10 repelling beads joined by 15 springs

Classical beads a to j move in three dimensions. Each of the springs ab, af, aj, bc, bg, cd, cg, ch, de, di, ef, eh, fg, fh, ij has the energy r²/2, and each of the 45 pairs of beads adds 1/r², r being their distance. Springs can cross. Enclose the lowest energy E₀.

Bounds are rounded outwards (lower ones down, upper ones up), the best c down, and energies in other dimensions up. Unless stated otherwise, gaps come from the printed bounds.

For any w > 0, 1/r² ≥ m(w) − wr²/2 with m = √(2w), and equality at w = 2/r⁴. Giving each pair a weight w leaves Σ m(w) plus a quadratic form in the positions, with the matrix Ω = L − L(w), where L is the springs' graph Laplacian and L(w) that of the weights. So Ω ⪰ 0 proves E₀ ≥ Σ m(w).

Equal weights. The degrees are 3, 3, 4, 3, 3, 4, 3, 3, 2, 2, and det(λ − L) = λ(λ − 2)(λ² − 5λ + 5)(λ² − 9λ + 19)(λ⁴ − 14λ³ + 67λ² − 124λ + 65). Its lowest nonzero root, 0.8482, must cover the eigenvalue 10w of L(w), so w = 0.08482 and E₀ ≥ 18.53.

Paths. There are 15, 20, 10 pairs at graph distances D = 1, 2, 3. Try w = c/D⁴. By Cauchy–Schwarz a pair's r² is at most D times the sum of r² along a shortest path, so it loads each spring there by c/D³, shared equally among such paths. The loads, divided by c, are
af cd: 1 + 4/8 + (37/12)/27 = 1.6142
aj di: 1 + 3/8 + (13/3)/27 = 1.5355
ab de: 1 + 3/8 + (25/12)/27 = 1.4522
bc ef: 1 + 3/8 + (11/6)/27 = 1.4429
ch fg: 1 + 3/8 + (3/4)/27 = 1.4028
ij: 1 + 2/8 + (7/3)/27 = 1.3364
cg fh: 1 + 2/8 + 1/27 = 1.287
bg eh: 1 + 1/8 + (3/4)/27 = 1.1528
Loads up to 1 keep Ω ⪰ 0, so c ≈ 0.6195. The unrounded c gives m ≈ 1.1131, 0.2783, 0.1237 and E₀ ≥ 23.49. Testing Ω directly allows c = 0.736, for 25.61.

Free weights. E is convex in the Gram matrix of the beads, so its minimum in 9 dimensions is easy to find, and its unrounded distances give the best w, here rounded down.
pairs | D | r | w | m | r in 3D
ab de | 1 | 1.372 | 0.564 | 1.0621 | 1.37
af cd | 1 | 1.498 | 0.397 | 0.8911 | 1.50
aj di | 1 | 1.394 | 0.529 | 1.0286 | 1.39
bc ef | 1 | 1.370 | 0.567 | 1.0649 | 1.37
bg eh | 1 | 1.198 | 0.971 | 1.3936 | 1.20
cg fh | 1 | 1.306 | 0.687 | 1.1722 | 1.31
ch fg | 1 | 1.376 | 0.558 | 1.0564 | 1.38
ij | 1 | 1.328 | 0.642 | 1.1331 | 1.33
ac df | 2 | 2.076 | 0.107 | 0.4626 | 2.08
ae bd | 2 | 2.329 | 0.0679 | 0.3685 | 2.33
ag dh | 2 | 1.928 | 0.144 | 0.5367 | 1.93
ah dg | 2 | 2.586 | 0.0446 | 0.2987 | 2.59
ai dj | 2 | 2.221 | 0.0821 | 0.4052 | 2.22
bf ce | 2 | 1.844 | 0.172 | 0.5865 | 1.85
bh eg | 2 | 2.402 | 0.06 | 0.3464 | 2.41
bj ei | 2 | 2.358 | 0.0646 | 0.3594 | 2.36
cf | 2 | 1.639 | 0.277 | 0.7443 | 1.64
ci fj | 2 | 2.562 | 0.0464 | 0.3046 | 2.56
gh | 2 | 1.700 | 0.239 | 0.6914 | 1.69
ad | 3 | 2.255 | 0.0774 | 0.3934 | 2.25
be | 3 | 2.690 | 0.0381 | 0.2760 | 2.69
bi ej | 3 | 2.742 | 0.0353 | 0.2657 | 2.74
cj fi | 3 | 2.803 | 0.0324 | 0.2546 | 2.80
gi hj | 3 | 3.414 | 0.0147 | 0.1715 | 3.42
gj hi | 3 | 3.157 | 0.0201 | 0.2005 | 3.16
Ω has the diagonal 0.987, 0.46, 1.156, 0.987, 0.46, 1.156, 0.262, 0.262, 0.533, 0.533, and exact elimination finds only the positive pivots 0.987, 0.268, 0.588, 0.576, 0.203, 0.02, 0.002, 0.001, 0.006. So E₀ ≥ 27.697. Weights of 14 digits (<0.01 s) give 27.719634, and with the best of 150 descents in 3D,
27.719634 ≤ E₀ ≤ 27.719707.

Relative to the upper bound, the gap is 33% with equal weights, 15% with paths, 7.6% with the best c and 0.00026% with free weights. The relaxed optimum spans 4 dimensions (numerically), with Σx² = 11.4, 6.93, 2.86, 0.0315 along its principal axes. The trial has Σx² = 11.4, 6.95, 2.87. Of the gap, from unrounded values, 22.7% is the quadratic form Ω, and the tangents lose 77.3%, led by the rows of gh (19.3%), bh (16.5%) and ah (11.8%). The best energies found in 1D (50.2467) and in 2D (29.7079) obey the same bound.